The three lowest ³D levels of Be²⁺, with all forces screened at κ = 0.1

Two electrons move in continuous space around a fixed nucleus of charge 4. In atomic units,
H = p₁²/2 + p₂²/2 − 4exp(−0.1r₁)/r₁ − 4exp(−0.1r₂)/r₂ + exp(−0.1r₁₂)/r₁₂.
The ³D sector has L = 2, even parity and antisymmetry in the positions of 1 and 2. Its continuum starts at E∞, the screened 1s energy of Be³⁺. Enclose its lowest levels E₁ ≤ E₂ ≤ E₃, relative to the binding energies Bₖ = E∞ − Eₖ, taking the bound on E₄ from a homotopy.

Bounds and the final ranges are rounded outwards (lower ends down, upper ends up), but Ritz values along the path to the nearest. Gaps, shortfalls and margins come from the printed numbers, unless stated otherwise.

The start. Dropping exp(−0.1r₁₂)/r₁₂ leaves H(0), two electrons in −4exp(−0.1r)/r. Counting nodes in interval arithmetic gives −7.6073791030 ≤ E∞ ≤ −7.6073791028. Every other orbital lies above −1.7, and twice that exceeds E∞, so below E∞ one electron stays in 1s. Screening raises a level by between 0 and 0.4:
orbital | Coulomb | screened ≥ | Coulomb + 0.4
3d | −0.8888889 | −0.5371705 | −0.4888889
4d | −0.5000000 | −0.1899273 | −0.1000000
5d | −0.3200000 | −0.0566504 | 0.0800000
6d | −0.2222222 | −0.0081452 | 0.1777778
There is no 7d level below −0.0003.
Adding E∞, the lowest ³D levels of H(0) are at least −8.144550 (1s3d), −7.797307 (1s4d), −7.664030 (1s5d), −7.615525 (1s6d) and −7.607680 (all the rest).

The homotopy. H(t) = H(0) + t exp(−0.1r₁₂)/r₁₂ increases with t, so a lower bound on a level holds for all later t. Each step picks a t at which level j is still under the known bound ρ on level j + 1, and bounds level j by Temple's inequality, Eⱼ ≥ ⟨H⟩ − σ²/(ρ − ⟨H⟩), for a function of 129 terms with variance σ². It starts from H(0)'s level 5, and rounds each bound down:
t | known | ⟨H(t)⟩ | σ² | new
0.45 | E₅ ≥ −7.60768 | −7.6084068 | 4.744e-7 | E₄ ≥ −7.60906
So the index falls from 5 to 4.

The lowest Ritz values along the path, in the homotopy's space of 129 terms, with – for those above E∞:
t | E₁ | E₂ | E₃ | E₄
0 | −8.144546 | −7.797306 | −7.664029 | −7.615524
0.25 | −8.061912 | −7.761140 | −7.648772 | −7.610949
0.5 | −7.986102 | −7.728759 | −7.635850 | −7.607937
0.75 | −7.917132 | −7.700162 | −7.625252 | –
1 | −7.855012 | −7.675347 | −7.616968 | –

Temple and Lehmann. Take the bound on E₄ as ρ = −7.60906. No level lies between E₃ and ρ, so (H − E₃)(H + 7.60906) ≥ 0. Any ψ with ⟨H⟩ < −7.60906 and variance σ² then gives E₃ ≥ ⟨H⟩ − σ²/(−7.60906 − ⟨H⟩). Temple's bound uses the third Rayleigh–Ritz function, and Lehmann's the function that maximizes the right-hand side, among
ψ = [w₂²P(Ω) + w₁w₂P(Ω − 2) + w₁²P(Ω − 4)] exp(−4r₁ − 0.46r₂) + [w₂²P(Ω − 2) + w₁w₂P(Ω − 3)] exp(−4r₁ − 4r₂) − (1 ↔ 2),
where wⱼ = xⱼ + iyⱼ, and each P(n) is any polynomial of degree n in r₁, r₂, r₁₂ (absent for n < 0). The table gives the Ritz upper bound, that function's variance, the two lower bounds, and the gap from Lehmann to Ritz.
Ω | terms | Ritz | σ² | Temple | Lehmann | gap/B₃ | seconds
1 | 4 | 0.2890 | 21.5 | – | – | – | 0.05
2 | 12 | −7.6143 | 0.00103 | −7.82 | −7.661 | 4.9 | 0.3
3 | 28 | −7.6145 | 0.00177 | −7.94 | −7.656 | 4.3 | 0.4
4 | 57 | −7.6168 | 2.37e-4 | −7.648 | −7.6245 | 0.80 | 1
5 | 103 | −7.6168 | 2.13e-4 | −7.645 | −7.6197 | 0.30 | 2
6 | 171 | −7.61696 | 3.74e-6 | −7.61744 | −7.61725 | 0.030 | 5
Up to Ω = 1 the Ritz value exceeds −7.60906, so no lower bound is given. Interval arithmetic certifies −7.61725 ≤ E₃ ≤ −7.61696, and the upper bound gives the scale B₃ ≈ 0.00958.

What mattered for E₃. With the space at Ω = 5 restricted in one way at a time, the unrounded bounds lie this far from the unrounded Ritz value at Ω = 6, in units of B₃:
restriction | terms | Ritz above | Lehmann below
full space | 103 | 0.0096 | 0.28
without exp(−4r₁ − 4r₂) | 80 | 0.018 | 1.5
no r₁₂ in P | 46 | 0.011 | 1.5
even powers of r₁₂ in P | 65 | 0.0099 | 0.85
P linear in r₁₂ | 75 | 0.0096 | 0.34
P quadratic in r₁₂ | 91 | 0.0096 | 0.29
only the factor w₂² | 76 | 0.0096 | 0.32

Level 2. The lower bound on E₃, rounded down, now serves as ρ = −7.6173, with
ψ = [w₂²P(Ω) + w₁w₂P(Ω − 2) + w₁²P(Ω − 4)] exp(−4r₁ − 0.75r₂) + [w₂²P(Ω − 2) + w₁w₂P(Ω − 3)] exp(−4r₁ − 4r₂) − (1 ↔ 2).
Ω | terms | Ritz | σ² | Temple | Lehmann | gap/B₂ | seconds
1 | 4 | −7.670 | 0.00184 | −7.705 | −7.705 | 0.51 | 0.07
2 | 12 | −7.673 | 0.00130 | −7.697 | −7.690 | 0.25 | 0.3
3 | 28 | −7.6752 | 3.51e-4 | −7.6813 | −7.6789 | 0.054 | 0.5
4 | 57 | −7.67533 | 7.39e-5 | −7.6767 | −7.67602 | 0.010 | 1
5 | 103 | −7.675345 | 1.03e-5 | −7.67553 | −7.675426 | 0.0012 | 2
6 | 171 | −7.6753469 | 9.13e-7 | −7.675363 | −7.6753537 | 1.0e-4 | 5
So −7.6753537 ≤ E₂ ≤ −7.6753469, and the upper bound gives the scale B₂ ≈ 0.06797.

A certificate of 9 terms:
ψ = (1 − 0.22r₂ + 0.021r₁₂ − 0.0023r₁r₂ + 0.0022r₁r₁₂ − 0.0035r₁₂² − 0.0013r₂³ + 0.00016r₁₂³) w₂² exp(−4r₁ − 0.75r₂) + (0.63r₁₂) w₂² exp(−4r₁ − 4r₂) − (1 ↔ 2)
has ⟨H⟩ ≈ −7.67474 and σ² ≈ 3.88e-4. Subtracting 3.88e-4/0.05744 gives E₂ ≥ −7.6815, which is 0.091 B₂ short of the upper bound. Refitting without each term in turn, with unrounded coefficients, multiplies the shortfall by 7.5, 4.0, 1.5, 1.0, 1.0, 1.3, 2.2, 1.2, 1.6.

Where the slack in E₂ is. By quadrature, each range of the larger distance holds these shares of the Ritz function's probability and variance:
max(r₁, r₂) | probability at Ω = 5 | σ² at Ω = 2 | σ² at Ω = 5
below 0.1 | < 0.1% | < 0.1% | 0.1%
0.1 to 1 | 0.2% | 39.1% | 54.0%
1 to 8 | 46.3% | 51.7% | 35.2%
8 to 20 | 53.4% | 9.2% | 9.7%
above 20 | 0.1% | < 0.1% | 1.0%

Level 1. The lower bound on E₂, rounded down, now serves as ρ = −7.676, with
ψ = [w₂²P(Ω) + w₁w₂P(Ω − 2) + w₁²P(Ω − 4)] exp(−4r₁ − 1.3r₂) + [w₂²P(Ω − 2) + w₁w₂P(Ω − 3)] exp(−4r₁ − 4r₂) − (1 ↔ 2).
Ω | terms | Ritz | σ² | Temple | Lehmann | gap/B₁ | seconds
0 | 1 | −7.80 | 0.0390 | −8.12 | −8.12 | 1.3 | 0.04
1 | 4 | −7.848 | 0.00712 | −7.890 | −7.873 | 0.10 | 0.07
2 | 12 | −7.85433 | 0.00169 | −7.8639 | −7.8574 | 0.012 | 0.3
3 | 28 | −7.85496 | 2.16e-4 | −7.8562 | −7.85535 | 0.0016 | 0.6
4 | 57 | −7.855009 | 2.38e-5 | −7.85515 | −7.855056 | 1.9e-4 | 1
5 | 103 | −7.8550129 | 2.02e-6 | −7.855025 | −7.8550177 | 1.9e-5 | 3
6 | 171 | −7.855013066 | 1.66e-7 | −7.85501400 | −7.85501354 | 1.9e-6 | 7
So −7.85501354 ≤ E₁ ≤ −7.855013066, and the upper bound gives the scale B₁ ≈ 0.2476.

A certificate of 8 terms:
ψ = (1 + 0.45r₂ + 0.024r₁₂ − 0.057r₁r₂ + 0.058r₁r₁₂ + 0.019r₂³ − 0.00025r₁r₁₂²) w₂² exp(−4r₁ − 1.3r₂) + (0.61r₁₂) w₂² exp(−4r₁ − 4r₂) − (1 ↔ 2)
has ⟨H⟩ ≈ −7.85473 and σ² ≈ 3.86e-4. Subtracting 3.86e-4/0.17873 gives E₁ ≥ −7.8569, which is 0.0076 B₁ short of the upper bound. Refitted without each term in turn, the shortfall grows by factors of 20, 8.9, 1.7, 2.1, 2.0, 4.3, 1.0, 1.9.

Uncertified moments of three trial functions for E₁, where a cusp is the mean logarithmic slope of ψ at contact:
function | Ritz, Ω = 2 | Lehmann, Ω = 2 | Ritz, Ω = 6
⟨r₁⟩ = ⟨r₂⟩ | 1.990 | 1.923 | 2.027
⟨r₁₂⟩ | 3.627 | 3.493 | 3.700
⟨1/r₁₂⟩ | 0.3221 | 0.3328 | 0.3186
cusp in r₁ (Kato's value: −4) | −3.999 | −4.000 | −4.000

What the starting level buys:
start at t = 0 | steps in t | E₄ ≥ | margin over E₃'s upper bound, in B₃
E₄ ≥ −7.615525 | none | −7.615525 | 0.15
E₅ ≥ −7.60768 | 0.45 | −7.60906 | 0.82

What follows. One unit of energy is about 27.211 eV, and the approximate values come from the lower ends. The last 2 columns show how far each lower bound falls short of the best upper one, divided by that level's scale.
k | Bₖ | ≈ Bₖ in eV | H(0) | Lehmann
1 | 0.247633963 to 0.247634438 | 6.74 | 1.2 | 1.9e-6
2 | 0.0679677 to 0.0679746 | 1.85 | 1.8 | 1.0e-4
3 | 0.00958 to 0.00988 | 0.261 | 4.9 | 0.030
Any fourth ³D level is bound by at most 0.0017.